Two-electron density-matrix bounds for H₂GeB with B–Ge at 4 Å, (5e, 6o)

The model geometry is Cs, with these bond lengths in Å: B–Ge 2.02; each Ge–H 1.56. Angles: H1–Ge–H2 106°, H1–Ge–B 107°. From there B–Ge is set to 4 Å, the pieces moving rigidly. H is the Coulomb Hamiltonian of 5 electrons in the 6 natural orbitals of a ²A′ CASSCF/def2-SVP solution, with 17 inner orbitals (12 a′, 5 a″) kept full. This finite model is defined by its integrals in double precision, and its lower bounds say nothing about the continuum.

Orbitals (Cs labels; main atomic weights):
1 (a′): on Ge; Ge 4s 56%, Ge 4p 41%
2 (a′): B 2s
3 (a′): B 2p
4 (a′): Ge 4p
5 (a″), 6 (a′): B 2p

The determinant Φ with occupations |221000⟩ and unpaired spins up lies at −2100.7054 hartree. E is H's lowest doublet eigenvalue, in millihartree (mEh) from there, and −E will be called the correlation energy. How closely does each positivity condition bound E, and what does it forbid?

Energy bounds are rounded outwards (lower ones down, upper ones up). The gaps and percentages that follow come from the printed numbers, and are rounded down where marked ≥.

⟨H⟩ is linear in the one- and two-electron density matrices (the moments), so its minimum under conditions that every state obeys is a lower bound, here certified in interval arithmetic. The minimizing moments are called the optimum. With annihilators a, occupations n = a†a and their total N, ⟨B†B⟩ ≥ 0 for any linear combination B of monomials aa (D), a†a† (Q) or a†a (G). For aaa (T1) or a†aa (T2), the three-electron terms cancel in ⟨B†B + BB†⟩ ≥ 0. With S_z = S = 1/2, the sum rules are ⟨X(N↑ − 3)⟩ = ⟨X(N↓ − 2)⟩ = ⟨XS₊⟩ = 0 for X = 1 or a†a. They fix 3 ↑↑, 6 ↑↓ and 1 ↓↓ electron pairs, and 3, 12 and 6 hole pairs. The 578 distinct moments fill blocks of these sizes.
operators | A′ | A″
D, Q, ΔS_z = 0 | 26 | 10
D, Q, ΔS_z = ±1 | 10 | 5
G, ΔS_z = 0 | 52 | 20
G, ΔS_z = ±1 | 26 | 10
T1, ΔS_z = ±1/2 | 55 | 35
T1, ΔS_z = ±3/2 | 10 | 10
T2, ΔS_z = ±1/2 | 195 | 111
T2, ΔS_z = ±3/2 | 55 | 35

H couples Φ by V = 87 mEh to a function with occupations |021200⟩ that lies Δ = 485 above it, so those two alone reach about Δ/2 − √(V² + Δ²/4) = −15. Full CI (115 ²A′ functions) gives a state Ψ with the leading weights |221000⟩ 0.909, |021200⟩ 0.030, |201020⟩ 0.027, |201002⟩ 0.023, |201101⟩ 0.0033, |021101⟩ 0.0025 and occupations 1.928, 1.886, 1.000, 0.073, 0.057, 0.056. Ψ proves E ≤ −52.9347 and is numerically exact, so a lower bound's gap to that is its own slack. Among cheaper upper bounds, CISD (52 functions) gives −50.8, CISDT (94 functions) gives −50.8 and CISDTQ (113 functions) gives −52.9347, with excitations counted by orbital occupations.

In the ladder, Pauli caps each spin orbital at one electron. An eigenvalue is the least value of a condition's mean square over B with coefficients of norm 1, and the last column has those below −10⁻⁵ of the next two conditions, at each optimum.
conditions | E ≥ | gap | gap over −E | seconds | eigenvalues
D | −1180 | 1127.0653 | 2129% | 0.1 | Q −1.5, G −3.8
D+Pauli | −971 | 918.0653 | 1734% | 0.1 | Q −0.99, G −2.6
DQ | −379 | 326.0653 | 616% | 0.1 | G −0.99, T1 −0.50
DG | −61.50 | 8.5653 | 16% | 0.2 | Q −0.027, T1 −0.053
DQG | −55.02 | 2.0853 | 3.9% | 0.2 | T1 −0.014, T2 −0.025
DQG+T1 | −53.273 | 0.3383 | 0.64% | 0.5 | T2 −0.0048
DQG+T2 | −52.9407 | 0.0060 | 0.011% | 2.5 | –
DQG+T1+T2 | −52.9404 | 0.0057 | 0.011% | 2.9 | –

D alone lets orbital 1 [on Ge] hold 2.48 electrons, and Pauli closes 19% of the D gap.

The D+Pauli optimum violates Q, for example on orbital 1 [on Ge]. For B = a†₁↑a†₁↓, B†B = (1−n₁↑)(1−n₁↓) = 1 − n₁↑ − n₁↓ + n₁↑n₁↓ has the mean 0.035 in Ψ, but −0.942 in that optimum. In all, Q closes 64% of the D+Pauli gap. Imposing this inequality alone gives E ≥ −770, or 34% of the gain from Q.

The DQ optimum violates G, for example on orbitals 1 [on Ge], 2 [B 2s], 4 [Ge 4p] and 6 [B 2p]. Take B₁ = a†₁↑a₂↓ and B₂ = a†₄↑a₆↓.
rounded mean of | Ψ | DQ
B₁†B₁ = (1−n₁↑)n₂↓ = n₂↓ − n₁↑n₂↓ | 0.033 | 0.158
B₂†B₂ = (1−n₄↑)n₆↓ = n₆↓ − n₄↑n₆↓ | 0.024 | 0.043
B₁†B₂ = a†₂↓a₁↑a†₄↑a₆↓ = a†₂↓a†₄↑a₆↓a₁↑ | 0.002 | −0.399
In the last column the cross term's size exceeds the Cauchy–Schwarz limit √(0.158×0.043) = 0.082. For B = B₁ + B₂, ⟨B†B⟩ = 0.158 + 0.043 − 2×0.399 = −0.597, against 0.061 in Ψ. In all, G closes 99.4% of the DQ gap. Imposing this 2×2 block alone gives E ≥ −377, or 0.6% of the gain from G. All of G on these 4 orbitals gives E ≥ −259, or 37% of that gain.

The DG optimum violates Q, for example on orbitals 2 [B 2s] and 5, 6 [B 2p]. Take B₁ = a†₆↑a†₆↓, B₂ = a†₅↑a†₅↓ and B₃ = a†₂↑a†₂↓.
rounded mean of | Ψ | DG
B₁†B₁ = (1−n₆↑)(1−n₆↓) = 1 − n₆↑ − n₆↓ + n₆↑n₆↓ | 0.969 | 0.906
B₂†B₂ = (1−n₅↑)(1−n₅↓) = 1 − n₅↑ − n₅↓ + n₅↑n₅↓ | 0.971 | 0.891
B₃†B₃ = (1−n₂↑)(1−n₂↓) = 1 − n₂↑ − n₂↓ + n₂↑n₂↓ | 0.056 | 0.055
B₁†B₂ = a₆↓a₆↑a†₅↑a†₅↓ = a†₅↑a†₅↓a₆↓a₆↑ | 0.026 | 0.033
B₁†B₃ = a₆↓a₆↑a†₂↑a†₂↓ = a†₂↑a†₂↓a₆↓a₆↑ | −0.151 | −0.173
B₂†B₃ = a₅↓a₅↑a†₂↑a†₂↓ = a†₂↑a†₂↓a₅↓a₅↑ | −0.163 | −0.187
For B = B₁ + B₂ + 5B₃, the last column gives ⟨B†B⟩ = 0.906 + 0.891 + 25×0.055 + 2×0.033 − 10×0.173 − 10×0.187 = −0.362, against 0.252 in Ψ. In all, Q closes 76% of the DG gap. Imposing this 3×3 block alone gives E ≥ −60.14, or 21% of the gain from Q. All of Q on these 3 orbitals gives E ≥ −60.14, or 21% of that gain.

The DQG optimum violates T1, for example on orbitals 1 [on Ge], 3 [B 2p] and 4 [Ge 4p]. Take B₁ = a₃↑a₁↓a₁↑ and B₂ = a₄↓a₄↑a₃↑ (braces are anticommutators).
rounded mean of | Ψ | DQG
{B₁†, B₁} = n₁↑n₁↓n₃↑ + (1−n₁↑)(1−n₁↓)(1−n₃↑) = 1 − n₁↑ − n₁↓ − n₃↑ + n₁↑n₁↓ + n₁↑n₃↑ + n₁↓n₃↑ | 0.963 | 0.964
{B₂†, B₂} = n₃↑n₄↑n₄↓ + (1−n₃↑)(1−n₄↑)(1−n₄↓) | 0.032 | 0.023
{B₁†, B₂} = [n₃↑ + (1−n₃↑)]a†₁↑a†₁↓a₄↓a₄↑ = a†₁↑a†₁↓a₄↓a₄↑ | −0.174 | −0.173
In the last column the cross term's size exceeds the Cauchy–Schwarz limit √(0.964×0.023) = 0.149. For B = B₁ + 5B₂, ⟨B†B + BB†⟩ = 0.964 + 25×0.023 − 10×0.173 = −0.191, against 0.023 in Ψ. In all, T1 closes 84% of the DQG gap. Imposing this 2×2 block alone gains next to nothing. All of T1 on these 3 orbitals gives E ≥ −54.99, or 1.7% of the gain from T1.

The DQG optimum violates T2, for example on orbitals 1 [on Ge], 3 [B 2p] and 4 [Ge 4p]. Take B₁ = a†₄↓a₃↑a₁↓ and B₂ = a†₁↑a₄↑a₃↑.
rounded mean of | Ψ | DQG
{B₁†, B₁} = n₁↓n₃↑(1−n₄↓) + (1−n₁↓)(1−n₃↑)n₄↓ = n₄↓ + n₁↓n₃↑ − n₁↓n₄↓ − n₃↑n₄↓ | 0.962 | 0.962
{B₂†, B₂} = (1−n₁↑)n₃↑n₄↑ + n₁↑(1−n₃↑)(1−n₄↑) | 0.034 | 0.023
{B₁†, B₂} = −[n₃↑ + (1−n₃↑)]a†₁↑a†₁↓a₄↓a₄↑ = −a†₁↑a†₁↓a₄↓a₄↑ | 0.174 | 0.173
In the last column the cross term's size exceeds the Cauchy–Schwarz limit √(0.962×0.023) = 0.149. For B = B₁ − 5B₂, ⟨B†B + BB†⟩ = 0.962 + 25×0.023 − 10×0.173 = −0.193, against 0.072 in Ψ. In all, T2 closes 99.7% of the DQG gap. Imposing this 2×2 block alone gains next to nothing. All of T2 on these 3 orbitals gives E ≥ −54.95, or 3.4% of the gain from T2.

The DQG+T1 optimum violates T2, for example on orbitals 4 [Ge 4p] and 5 [B 2p]. For B = a†₅↓a₅↑a₄↑, {B†, B} = n₄↑n₅↑(1−n₅↓) + (1−n₄↑)(1−n₅↑)n₅↓ = n₅↓ + n₄↑n₅↑ − n₄↑n₅↓ − n₅↑n₅↓ has the rounded mean 0.0000 in Ψ, but −0.0008 in that optimum. In all, T2 closes 98% of the DQG+T1 gap. Imposing this inequality alone gains next to nothing. All of T2 on these 2 orbitals gains next to nothing.

The optima's moments, here and above, are uncertified. In this selection, n with no arrow counts both spins, and S is an orbital's spin.
rounded mean of | Ψ | DQG+T1+T2 | DQG+T1 | DQG | DQ
n₁ | 1.928 | 1.928 | 1.925 | 1.921 | 1.003
n₂ | 1.886 | 1.886 | 1.886 | 1.876 | 1.370
n₃ | 1.000 | 1.000 | 0.993 | 0.974 | 0.499
n₄ | 0.073 | 0.073 | 0.076 | 0.081 | 0.977
n₅ | 0.057 | 0.057 | 0.060 | 0.076 | 0.550
n₆ | 0.056 | 0.056 | 0.059 | 0.072 | 0.601
a†₄↑a†₄↓a₁↓a₁↑ | −0.174 | −0.174 | −0.173 | −0.173 | −0.021
a†₅↑a†₅↓a₂↓a₂↑ | −0.163 | −0.163 | −0.164 | −0.174 | −0.095
a†₆↑a†₆↓a₂↓a₂↑ | −0.151 | −0.151 | −0.151 | −0.160 | −0.106
S₄·S₆ | −0.004 | −0.004 | −0.004 | −0.004 | −0.160

So −52.9404 ≤ E ≤ −52.9347. CISD provably holds at least 50.8/55.02 ≥ 92.3% of the correlation energy by DQG, and 50.8/52.9404 ≥ 95.9% by DQG+T1+T2.